Moment bounds for a dimer of face-sharing t₂g ions with five electrons

The cluster has six orbitals and five electrons, with model parameters in eV:
- ions A and B: orbitals a, e and e′ at ε = 0; U = 2.5, J = 0.5
Each atom has Σ εᵢnᵢ + U Σ nᵢ↑nᵢ↓, plus Kanamori's (U − 5J/2)nᵢnⱼ − 2J Sᵢ·Sⱼ + J(c†ᵢ↑c†ᵢ↓cⱼ↓cⱼ↑ + h.c.) for each pair of its orbitals. The hopping −t Σσ (c†ᵢσ cⱼσ + h.c.) has t = 0.4 for A(a)–B(a); t = −0.1 for A(e)–B(e) and A(e′)–B(e′).

E(S) is this finite model's lowest energy with total spin S, measured from 4 eV, the rounded minimum without hopping. Do high-degree operators on single atoms or bilinears between atoms give the better lower bound?

Bounds are rounded outwards (lower ones down, upper ones up, after a tiny safety margin that can shift even round values). Gaps and percentages come from the printed numbers.

Writing n(s) for n electrons with spin s, the interacting atoms have these lowest energies at and near their fillings:
- A and B: 1(1/2) at 0; 2(0) at 2; 2(1) at 1; 3(1/2) at 4.5; 3(3/2) at 3; 4(0) at 9.5; 4(1) at 8.5

Without hopping, a lowest state has 2(1) on A and 3(3/2) on B, at 1 + 3. With it, numerical eigenvectors give E(1/2) ≤ −0.23169, E(3/2) ≤ −0.32318 and E(5/2) ≤ −0.39999. For certified lower bounds we minimize ⟨H⟩ over symmetric moments that make ⟨X†Y⟩ positive semidefinite for X and Y in one list for the whole cluster, in a state annihilated by Σnᵢ − 5, by the total Sᶻ − S and S⁺, and by operators that lead to an impossible sector. The list always has 1, c, c† and the bilinears within each atom.

One route adds the bilinears between atoms, which gives the D, Q and G conditions. The other makes each interacting atom's density matrix positive, and adds the spin-½ parts of its cubic operators c†cc and quintic ones c†c†ccc, with adjoints, in which just one orbital, a hopping one, appears an odd number of times. For example, with A's orbitals numbered in order, the commutator of c₁↑ with that atom's energy is 2.5n₁↓c₁↑ + n₂↑c₁↑ + 1.5n₂↓c₁↑ − 0.5S⁻₂c₁↓ + 0.5c†₁↓c₂↓c₂↑ + n₃↑c₁↑ + 1.5n₃↓c₁↑ − 0.5S⁻₃c₁↓ + 0.5c†₁↓c₃↓c₃↑. Spin dressing adds Sᶻc↑ + S⁻c↓, with an ion's spin and another atom's hopping electron.

constraints | moments for each S | seconds | E(1/2) ≥ | E(3/2) ≥ | E(5/2) ≥ | gap/|E(3/2)|
atomic density matrices | 106, 106, 106 | 0.3 | −1.101 | −0.747 | −0.40001 | 131%
those + cubic | 216, 216, 216 | 0.6 | −0.506 | −0.496 | −0.40001 | 53%
those + cubic + quintic | 1254, 1254, 1254 | 16 | −0.487 | −0.473 | −0.40001 | 46%
DQG | 96, 96, 96 | 0.3 | −0.457 | −0.4143 | −0.40001 | 28%
DQG + atomic density matrices | 134, 134, 134 | 0.4 | −0.3010 | −0.3263 | −0.40001 | 0.97%
both routes | 1260, 1260, 1260 | 21 | −0.2619 | −0.32343 | −0.40001 | 0.077%
both + spin dressing | 1368, 1368, 1368 | 26 | −0.2549 | −0.32340 | −0.40001 | 0.068%

For the quartet, which hopping takes down to −0.323 eV, the atomic route leaves 1.6 times the gap that DQG does. The trial states put the quartet 76.81 meV above the sextet, and the table proves at least 76.59 meV. These are some uncertified optimal moments for S = 3/2, each rounded on its own, where a hop is Σσ (c†c + h.c.).

mean of | first row | with cubic | DQG | last row | trial state, symmetrized
electrons in A(a) | 0.792 | 0.584 | 0.734 | 0.501 | 0.500
electrons in A(e) | 0.854 | 0.958 | 0.883 | 0.999 | 1.000
spin squared on A | 2.847 | 2.858 | 2.774 | 2.835 | 2.836
hop A(a)–B(a) | 1.584 | 1.140 | 0.644 | 0.851 | 0.851
hop A(e)–B(e) | −0.708 | −0.289 | −0.256 | −0.139 | −0.136
spin product of A and B | −0.972 | −0.983 | −0.899 | −0.960 | −0.960

Scaling every hopping changes the comparison as follows, leaving out S = 5/2 (within 1 meV throughout).

S | factor | E(S) ≤ | with cubic | gap | DQG | gap
1/2 | 0.25 | −0.0402 | −0.1216 | 202% | −0.264 | 557%
1/2 | 0.5 | −0.0933 | −0.247 | 165% | −0.305 | 227%
1/2 | 2 | −0.7180 | −1.092 | 52% | −0.972 | 35%
1/2 | 4 | −2.2693 | −2.703 | 19% | −2.478 | 9.2%
3/2 | 0.25 | −0.0708 | −0.1206 | 70% | −0.261 | 269%
3/2 | 0.5 | −0.1491 | −0.2433 | 63% | −0.294 | 97%
3/2 | 2 | −0.7202 | −1.040 | 44% | −0.8083 | 12%
3/2 | 4 | −2.0584 | −2.368 | 15% | −2.0909 | 1.6%